Gap of a frustration-free condensate with 4 modes

N bosons with annihilators a, b, c, d have the Hamiltonian H/N, where H = B₁†B₁ + B₂†B₂ + 2B₃†B₃ + B₄†B₄ + B₅†B₅ and
B₁ = 4a² − c²
B₂ = ab − ac
B₃ = 2ac − b²
B₄ = 2ad − bd
B₅ = 2ad − cd
Bound the least nonzero level Δ as N → ∞.

All bounds are rounded outwards (lower ones down, upper ones up).

H is a sum of positive terms hᵢⱼ, one for each pair of particles. On monomials in the creation operators it acts by differentiation, and is an integer matrix. It conserves n(d). Two particles: H = [[32,−8], [−8,2]] on a²,c²; H = [[1,−1,0], [−1,9,−8], [0,−4,4]] on ab,ac,b²; H = [[8,−2,−2], [−2,1,0], [−2,0,1]] on ad,bd,cd; and H = 0 on any other pair. So a pair term has norm 34.

Upper bounds. A condensate φ on which every B vanishes has zero energy. Move one boson to an eigenvector of the weighted sum of ∇B∇Bᵀ/|φ|². That state is an eigenstate of H/N up to an error of order 1/√N, so each nonzero eigenvalue x is at least Δ. A search for condensates with low x gave these examples. By amplitudes a:b:c:d,
0:0:0:1 has [[8,−2,−2,0], [−2,1,0,0], [−2,0,1,0], [0,0,0,0]], x²(x − 1)(x − 9) = 0, so Δ ≤ 1.
1:2:2:0 has [[96,−32,−16,0], [−32,33,−17,0], [−16,−17,25,0], [0,0,0,0]]/9, x²(9x² − 154x + 536) = 0, so Δ ≤ (77 − √1105)/9 ≤ 4.863.
1:2:2:6 has [[384,−104,−88,0], [−104,69,−17,0], [−88,−17,61,0], [0,0,0,0]]/45, x²(45x² − 514x + 784) = 0, so Δ ≤ 1.814.
1:2:2:1 has [[104,−34,−18,0], [−34,34,−17,0], [−18,−17,26,0], [0,0,0,0]]/10, x²(2x − 9)(10x − 119) = 0, so Δ ≤ 9/2.
1:2:2:2 has [[128,−40,−24,0], [−40,37,−17,0], [−24,−17,29,0], [0,0,0,0]]/13, x²(169x² − 2522x + 7056) = 0, so Δ ≤ (97 − √2353)/13 ≤ 3.731.

Lower bounds. H² sums products of pair terms that coincide (≥ 0), share one particle (T) or are disjoint (R ≥ 0). If T + tR ≥ κH for n particles and some fixed t, averaging over the n-subsets of N particles gives T + tR(n − 3)/(N − 3) ≥ κH(N − 2)/(n − 2). For large N the left side is at most H², so Δ ≥ κ/(n − 2). For n = 3, κ is the least generalized eigenvalue away from the zero mode. On the classes of connected states on which H acts:
a³,a²b,a²c,ab²,abc,ac²,b³,b²c,bc²,c³: H = [[96,0,0,0,0,−8,0,0,0,0], [0,34,−2,0,0,0,0,0,−8,0], [0,−2,50,−8,0,0,0,0,0,−24], [0,0,−8,6,−1,0,0,0,0,0], [0,0,0,−2,10,−2,−24,0,0,0], [−24,0,0,0,−1,20,0,−8,0,0], [0,0,0,0,−4,0,12,0,0,0], [0,0,0,0,0,−8,0,4,0,0], [0,−8,0,0,0,0,0,0,2,0], [0,0,−8,0,0,0,0,0,0,6]], T = [[6144,0,0,0,8,−656,0,64,0,0], [0,132,−148,8,0,0,0,0,−16,48], [0,−148,1444,−344,8,0,0,0,16,−528], [0,8,−344,50,−6,2,0,0,0,192], [48,0,16,−12,84,−40,−216,8,0,0], [−1968,0,0,2,−20,362,24,−88,0,0], [0,0,0,0,−36,8,96,0,0,0], [192,0,0,0,4,−88,0,32,0,0], [0,−16,16,0,0,0,0,0,0,0], [0,16,−176,64,0,0,0,0,0,24]], κ = −17.94
a²d,abd,acd,b²d,bcd,c²d: H = [[48,−2,−2,0,0,−8], [−4,10,−1,−4,−2,0], [−4,−1,18,−8,−2,−4], [0,−2,−4,6,0,0], [0,−2,−2,0,2,0], [−8,0,−2,0,0,4]], T = [[1152,−96,−96,24,8,−136], [−192,42,6,−28,−4,36], [−192,6,186,−84,−20,−20], [24,−14,−42,18,8,16], [16,−4,−20,16,2,0], [−136,18,−10,16,0,10]], 154κ⁵ − 4809κ⁴ + 14914κ³ + 230169κ² − 650348κ − 355488 = 0, κ = −6.310
ad²,bd²,cd²: H = [[16,−4,−4], [−4,2,0], [−4,0,2]], T = [[144,−36,−36], [−36,10,8], [−36,8,10]], (κ − 1)(κ − 9) = 0, κ = 1
That proves nothing.
For n = 4, t = 1, κ is the least generalized eigenvalue away from the zero mode. On the classes of connected states on which H acts:
the 15 states connected to a⁴: κ = −17.19
the 10 states connected to a³d: κ = −8.881
a²d²,abd²,acd²,b²d²,bcd²,c²d²: H = [[64,−4,−4,0,0,−8], [−8,19,−1,−8,−4,0], [−8,−1,27,−8,−4,−8], [0,−4,−4,8,0,0], [0,−4,−4,0,4,0], [−8,0,−4,0,0,6]], T + R = [[2848,−292,−292,64,32,−256], [−584,286,36,−144,−52,72], [−584,36,574,−168,−84,−128], [64,−72,−84,60,24,32], [64,−52,−84,48,28,16], [−256,36,−64,32,8,44]], 104κ⁵ − 7894κ⁴ + 160773κ³ − 745272κ² − 3730801κ + 9431370 = 0, κ = −4.001
ad³,bd³,cd³: H = [[24,−6,−6], [−6,3,0], [−6,0,3]], T + R = [[432,−108,−108], [−108,30,24], [−108,24,30]], (κ − 2)(κ − 18) = 0, κ = 2
That proves nothing.

Lower bounds on Δ as n grows. Knabe's version uses only the n-particle gap ε and the pair term's norm, and the other columns are κ/(n − 2):
n | largest matrix | gap ε of H ≥ | Knabe (ε − 34)/(n − 2) | t = 0 | t = 1 | t = 100 | seconds
3 | 10 | 0.1146 | none | fails (≈ −18) | fails (≈ −18) | fails (≈ −18) | 0.02
4 | 15 | 0.7169 | none | fails (≈ −11) | fails (≈ −8.6) | fails (≈ −3.6) | 0.02
5 | 21 | 1.525 | none | fails (≈ −7.5) | fails (≈ −5.2) | 1 | 0.03
7 | 36 | 3.666 | none | fails (≈ −4.2) | fails (≈ −1.7) | 1 | 0.06
10 | 66 | 8.081 | none | fails (≈ −2.0) | 0.276 | 1 | 0.2
15 | 136 | 13.99 | none | fails (≈ −0.62) | 0.977 | 0.999999 | 0.3
25 | 351 | 23.99 | none | 0.0190 | 0.999999 | 0.999999 | 3

So Δ = 1 exactly. A worst state (uncertified) at n = 25, t = 100 has mean composition ≈0:2:2:96%, against 0:0:0:100% for the best condensate above.